Two-sided bounds on the ionization energies of phosphaethyne

Phosphaethyne, HCP, is linear, in the order H–C–P along z. It has C–H = 1.08 Å and C–P = 1.54 Å. Ĥ is the Coulomb Hamiltonian of 10 electrons (12 more are frozen) in 9 orbitals: 5σ² 6σ² 7σ² 2π⁴ of Hartree–Fock (RHF) in cc-pVDZ, and the 4 virtual combinations closest to the STO-3G space. Its rounded integrals define a finite-basis problem, not the continuum one. Energies are in eV, with totals counted from E(RHF) = −379.127 Eh. The Fock levels are 5σ −26.28 (52% on C), 6σ −19.72 (48% on C), 7σ −13.31 (79% on P), 2π −10.34 (51% on C), 3π 5.72 (51% on P), 8σ 12.93 (40% on C) and 9σ 22.16 (43% on C). Percentages are uncertified weights of orbitals on atoms and, below, of vectors in excitations i → a of the RHF determinant (only the largest are listed).

ψ is the lowest of 1436 ¹A₁ states (in C₂v). Bound the vertical ionization energies I₁ ≤ I₂ ≤ …, counted within each symmetry, to ²B₂ and ²A₁ states of HCP⁺ in the same orbitals, with trial spaces of up to n + 1 holes and n particles (1h, 2h1p, …) and sharp floors under higher levels. Bounds are rounded outwards. Widths are taken from the printed bounds; other table entries, intermediate steps and diagnostics use unrounded values.

As exceptions, the intervals for I + ε and comparisons between bounds come from the printed numbers. In the tables, the Ritz value θ₁ is an upper bound, and so is rounded up.

A converged Temple bound fixes ψ's energy at −3.3147. Counted from there, Ritz values θ_j are upper bounds on I_j. Let W be the Gram matrix of their residuals, with W₁₁ = σ₁². Let β_m be level m + 1, rounded down after an untimed diagonalization and proved by a Cholesky factorization, so that I_(m+1) ≥ β_m. If θ_m < β_m, the eigenvalues of the m×m matrix θ_j δ_jk − W_jk/√((β_m − θ_j)(β_m − θ_k)) are lower bounds on I₁ to I_m (Lehmann; Temple for m = 1).

²B₂ has 2200 states, beginning with 91% 2π hole, 94% 2π² → 3π, 96% 2π² → 3π and 93% 2π² → 3π, and β₁ = 16.47, β₂ = 17.58 and β₃ = 18.46. The bare 2π hole has θ = 10.337 + 3.315, and 13% of its variance is from 2h1p terms; its largest part is 19% 2π³ → 3π². At 4h3p, θ₁ = 10.766, θ₂ = 16.530, W₁₁ = 8.227, W₂₂ = 3.865 and |W₁₂| = 0.1693. Temple gives I₁ ≥ 10.766 − 8.227/(16.47 − 10.766) ≈ 9.32. For m = 2 the diagonal is 10.766 − 8.227/6.814 = 9.56 and 16.530 − 3.865/1.050 = 12.85, and the coupling 0.1693/√(6.814×1.050) = 0.0633, so I₁ ≥ 9.55 and I₂ ≥ 12.84.
space | size | ms | θ₁ | σ₁ | I₁ ≥ (m = 1) | I₁ ≥ (m = 2) | I₁ ≥ (m = 3) | I₂ without β₁
1h | 1 | 7 | 13.66 | 10.9 | −28.18 | – | – | –
2h1p | 26 | 18 | 13.10 | 9.94 | −16.20 | – | – | ≤ 18.19
3h2p | 200 | 19 | 10.86 | 3.70 | 8.42 | – | – | ≤ 17.67
4h3p | 725 | 87 | 10.77 | 2.87 | 9.32 | 9.55 | 9.69 | [14.10, 16.54]
5h4p | 1475 | 560 | 10.655 | 0.752 | 10.557 | 10.571 | 10.581 | [15.71, 16.50]
6h5p | 2000 | 2000 | 10.650 | 0.390 | 10.623 | 10.627 | 10.630 | [16.452, 16.477]
At 6h5p, m = 3 is 1.4 times as tight as Temple.

²A₁ has 2308 states, beginning with 86% 7σ hole, 50% 6σ hole, 50% 7σ 2π → 3π and 91% 7σ 2π → 3π, and β₁ = 17.55, β₂ = 18.96 and β₃ = 19.83. The bare 7σ hole has θ = 13.313 + 3.315, and 22% of its variance is from 2h1p terms; its largest part is 30% 7σ 2π² → 3π². At 3h2p, Temple gives I₁ ≥ 12.999 − 4.976²/(17.55 − 12.999) ≈ 7.55.
space | size | ms | θ₁ | σ₁ | I₁ ≥ (m = 1) | I₁ ≥ (m = 2) | I₁ ≥ (m = 3) | I₂ without β₁
1h | 3 | 18 | 16.63 | 12.2 | −146 | – | – | ≤ 23.04
2h1p | 37 | 19 | 15.36 | 10.2 | −32.34 | – | – | ≤ 20.01
3h2p | 229 | 19 | 13.00 | 4.98 | 7.55 | −57.76 | – | [8.91, 18.47]
4h3p | 767 | 77 | 12.76 | 3.47 | 10.24 | 10.44 | 8.17 | [11.76, 17.70]
5h4p | 1541 | 670 | 12.59 | 1.32 | 12.23 | 12.30 | 12.33 | [15.55, 17.60]
6h5p | 2079 | 2300 | 12.568 | 0.655 | 12.481 | 12.499 | 12.508 | [17.494, 17.561]
At 6h5p, m = 3 is 1.4 times as tight as Temple. At 3h2p, m = 2 is 13 times looser than Temple.

The best bounds, including those from β, compare with Koopmans' theorem (ε is the Fock level, as rounded) as follows, for the distinct tabulated levels enclosed to within 2 eV:
state | largest part | I | width/I | Koopmans' −ε | I + ε
1 ²B₂ | 91% 2π hole | [10.630, 10.650] | 0.19% | 10.34 | [0.290, 0.310]
1 ²A₁ | 86% 7σ hole | [12.508, 12.568] | 0.48% | 13.31 | [−0.802, −0.742]
2 ²B₂ | 94% 2π² → 3π | [16.47, 16.477] | 0.042% | – | –
2 ²A₁ | 50% 6σ hole | [17.55, 17.561] | 0.063% | – | –